Bound states of a waveguide junction with three leads

· A · · ↑ ·
· B C D E ·
← F · · G →

A to G are unit squares. Each arrow continues its row or column to infinity. With hard walls, bound the eigenvalues λₙ of −∇² below the continuum.

Bounds are rounded outwards (lower ones down, upper ones up). Gaps and binding energies come from the printed numbers, and a percentage after "at most" is rounded up.

The leads are 1 wide, so the continuum's edge is π² = 9.86960440. Cutting off the leads and separating these pieces, with Neumann conditions on all sides that aren't entirely wall, can only lower any level that lies below the edge:

piece | size | hard on | levels/π²
A | 1×1 | left, right, top | too high: 1 + (1/2)² = 5/4
B | 1×1 | left | (1/2)² + 0 = 1/4; too high: (1/2)² + 1 = 5/4
CD | 2×1 | bottom, top | too high: 0 + 1 = 1
E | 1×1 | right | (1/2)² + 0 = 1/4; too high: (1/2)² + 1 = 5/4
F | 1×1 | right, bottom | (1/2)² + (1/2)² = 1/2; too high: (1/2)² + (3/2)² = 5/2
G | 1×1 | left, bottom | (1/2)² + (1/2)² = 1/2; too high: (1/2)² + (3/2)² = 5/2

With four values below 1, at most four levels lie there. Hard walls around BCDE give 17/16, too high to show binding.

Cut each lead off. A hard wall at the cut raises the levels. A Robin wall with the coefficient κ = √(t − ε), where t is that lead's threshold, can only lower any level that lies below the energy ε. With ε at the edge, finite elements (Lehmann–Goerisch from below, Ritz from above) bracket the count:

lead kept, in widths | Robin levels ≥ | hard levels ≤ | count | time
0 | 6.532, 7.171, 9.668, 10.15 | 8.054, 9.426, 12.12 | 2 to 3 | 0.4 s
1/2 | 7.412, 7.616, 9.867, 10.11 | 7.737, 7.960, 11.17 | 2 to 3 | 0.4 s
3/2 | 7.587, 7.722, 9.869, 10.00 | 7.606, 7.739, 10.35 | 2 to 3 | 0.5 s

Putting ε at each level gives the lower bounds below, and trial tails that decay at the rate κ give the upper ones. Binding is the edge minus the upper bound.

n | κ | lower | upper | binding/edge | gap/binding
1 | 1.507 | 7.59691 | 7.59705 | 23.0% | 0.0062%
2 | 1.462 | 7.73023 | 7.73039 | 21.7% | 0.0075%
3 | 0.0009998 | 9.869603 | – | at most 0.000015% | –

So between 2 and 3 levels lie below the edge. The maps give the trial probabilities in percent (uncertified), with the sign of ψ, or ± where both signs matter.

n = 1, with 9% in the leads:
 2  ·  ·  ·
19  7 10 34
 7  ·  · 12

n = 2, with 8% in the leads:
 +4   ·   ·   ·
+36  +7  −3 −20
+14   ·   ·  −8